Sums of squares for the gap of a 4-state chain with a matrix-product ground state

On an infinite chain with the states |0⟩, |1⟩, |2⟩, |3⟩, Ω has amplitudes ⋯A(s₁)A(s₂)⋯, where
A(0) = [[1,1], [−1,1]]
A(1) = [[1,−1], [1,−1]]
A(2) = [[1,−1], [0,1]]
A(3) = [[1,−1], [0,−1]]
In H = Σhᵢ, each h projects 2 adjacent sites on the kernel of their density matrix in Ω. Bound the bulk gap Δ.

All bounds are rounded outwards (lower ones down, upper ones up). The percentage width comes from the printed bounds, as does the percentage after “at least”, which is rounded down.

The entries of A(s₁)A(s₂) give the 2-site states that occur in Ω:
(1,1): 2|01⟩ + |02⟩ + |03⟩ + 2|10⟩ + |12⟩ + |13⟩ + 2|20⟩ + |22⟩ + |23⟩ + 2|30⟩ + |32⟩ + |33⟩
(1,2): 2|00⟩ − 2|01⟩ − 2|03⟩ − 2|12⟩ − 2|22⟩ − 2|32⟩
(2,1): −2|00⟩ − |02⟩ − |03⟩ + 2|10⟩ + |12⟩ + |13⟩ − |20⟩ + |21⟩ + |30⟩ − |31⟩
(2,2): 2|02⟩ − 2|12⟩ + |20⟩ − |21⟩ + |22⟩ − |23⟩ − |30⟩ + |31⟩ − |32⟩ + |33⟩
They span 4 of 16 dimensions. Products of length 1 span all 2×2 matrices and 2 sites have exactly 4 zero-energy states. So on any longer stretch those differ only by their end indices, and Ω is the infinite chain's only one. The range of h, split into the parts P that it does not mix, is the orthogonal complement, spanned by these vectors:
P₁: |11⟩
P₂: |21⟩ + |31⟩; |01⟩ − |02⟩ − |12⟩; |01⟩ − |03⟩ − |13⟩; |01⟩ − |22⟩ − |23⟩; |02⟩ − |20⟩ + |23⟩; |02⟩ − |31⟩ − |33⟩; |03⟩ + |21⟩ − |32⟩; |13⟩ − |21⟩ − |33⟩; |13⟩ + |23⟩ − |30⟩; |00⟩ + |13⟩ − |20⟩ + |22⟩; |10⟩ − |13⟩ + |23⟩ − |30⟩

The transfer map E(X) = ΣA(s)XA(s)ᵀ is [[4,−2,−2,4], [0,0,−2,2], [0,−2,0,2], [2,−2,−2,4]] on X₁₁,X₁₂,X₂₁,X₂₂. From x²(x − 2)(x − 6) = 0 its top eigenvalue is λ = 6, with left eigenvector L = [[2,−1], [−1,2]] and right R = [[6,1], [1,4]]. The next in modulus is 2, so the correlation length is 0.910.

One site has density matrix [[44,−6,13,11], [−6,16,5,11], [13,5,30,8], [11,11,8,18]]/108. A single mode Σₓe^(ikx)(Oₓ − ⟨O⟩)Ω is orthogonal to Ω, so Δ is at most its energy f/S, where f and S are the Fourier sums over all x of ⟨O₀†HOₓ⟩ and of the connected Cₓ = ⟨O₀†Oₓ⟩. Cₓ and S come from unrounded values. The 9 best distinct bounds from the |s⟩⟨t|, with k the best multiple of π/2 or π/3 for each O:
O | ⟨O⟩ | C₀, C₁, C₂ | f | k | S | Δ ≤
|0⟩⟨0| | 11/27 | 176/729, −22/729, 2/729 | 907/2754 − (95/2754) cos k | π | 224/729 | 1.19
|0⟩⟨1| | −1/18 | 47/324, 1/36, 5/972 | 227/1377 + (7/918) cos k | 0 | 35/162 | 95/119
|0⟩⟨2| | 13/108 | 0.263, 0.0766, 0.0174 | 0.235 + (2/153) cos k | 0 | 346/729 | 0.523
|0⟩⟨3| | 11/108 | 0.156, 5/11664, −1/11664 | 275/1836 − (13/1377) cos k | 0 | 115/729 | 0.890
|1⟩⟨1| | 4/27 | 92/729, −16/729, 2/729 | 86/459 − (13/459) cos k | π | 128/729 | 1.23
|2⟩⟨0| | 13/108 | 0.393, 0.0766, 0.0174 | 751/1377 + (95/1377) cos k | 0 | 881/1458 | 1.02
|2⟩⟨1| | 5/108 | 0.146, 0.0148, 71/11664 | 605/2754 + (19/2754) cos k | 0 | 139/729 | 1.19
|2⟩⟨3| | 2/27 | 235/1458, 29/2916, 23/2916 | 0.230 + (2/459) cos k | 0 | 565/2916 | 1.21
|3⟩⟨2| | 2/27 | 397/1458, 29/2916, 23/2916 | 0.404 − (49/2754) cos k | 0 | 889/2916 | 1.27
Optimizing a plane wave of one tensor B that replaces the A's on 1, 2, 3, 4 sites (12, 48, 192, 768 parameters, 2 s) gives Δ ≤ 0.346, 0.3348, 0.3347, 0.3347 at k = 0.

Lower bounds. Let εₘ be the least nonzero level of m consecutive terms with open ends. Terms more than 1 apart commute, so their products are ≥ 0, and ‖h‖ ≤ 1. Squaring the block and adding its translates, as Knabe did, then gives Δ ≥ (mεₘ − 1)/(m − 1). Gosset and Mozgunov's weights j(m + 1 − j) on the terms give (25/18)(ε₃ − 3/10) at m = 3. More flexibly, a semidefinite program makes Σᵢⱼhᵢhⱼ/(m − |i − j|) − γΣhᵢ/m + Y⊗1 − 1⊗Y ≥ 0 on the block, where Y acts on the excited states of m − 1 terms, within each class of strings that they connect. Over all translates Y cancels and only distant products are missing, so H² ≥ γH and Δ ≥ γ.
m | largest matrix | εₘ ≥ | Knabe | Gosset–Mozgunov | unknowns in Y | γ | seconds
2 | 63 | 0.4205 | none | none | 67 | 0.205 | 0.04
3 | 255 | 0.4056 | 0.1084 | 11/75 | 1771 | 0.3334 | 3

What mattered at m = 3. Each version of that inequality is limited by a worst block state (uncertified), whose products at distance 0, 1, … add up to about the best γ, in units of its energy. With Y = 0 it has 22, 52, 26% of its energy on successive terms, whereas Y forces equal shares.
version | % of its energy in the leading parts of h | products by distance | γ
Y = 0 | P₂: 99, P₁: 1 | 1.000, −0.897, 0.028 | 0.130
no products beyond distance 1 | P₂: 97, P₁: 3 | 1.000, −0.758 | 0.242
full | P₂: 97, P₁: 3 | 1.000, −0.703, 0.036 | 0.3334
The best trial state puts 3, 97% of its energy in P₁, P₂.

So 0.3334 ≤ Δ ≤ 0.3347, a width of 0.39% of the upper bound. The level ε₃ exceeds Δ by at least 21%. A ring of 7 sites has gap 0.3346 (uncertified).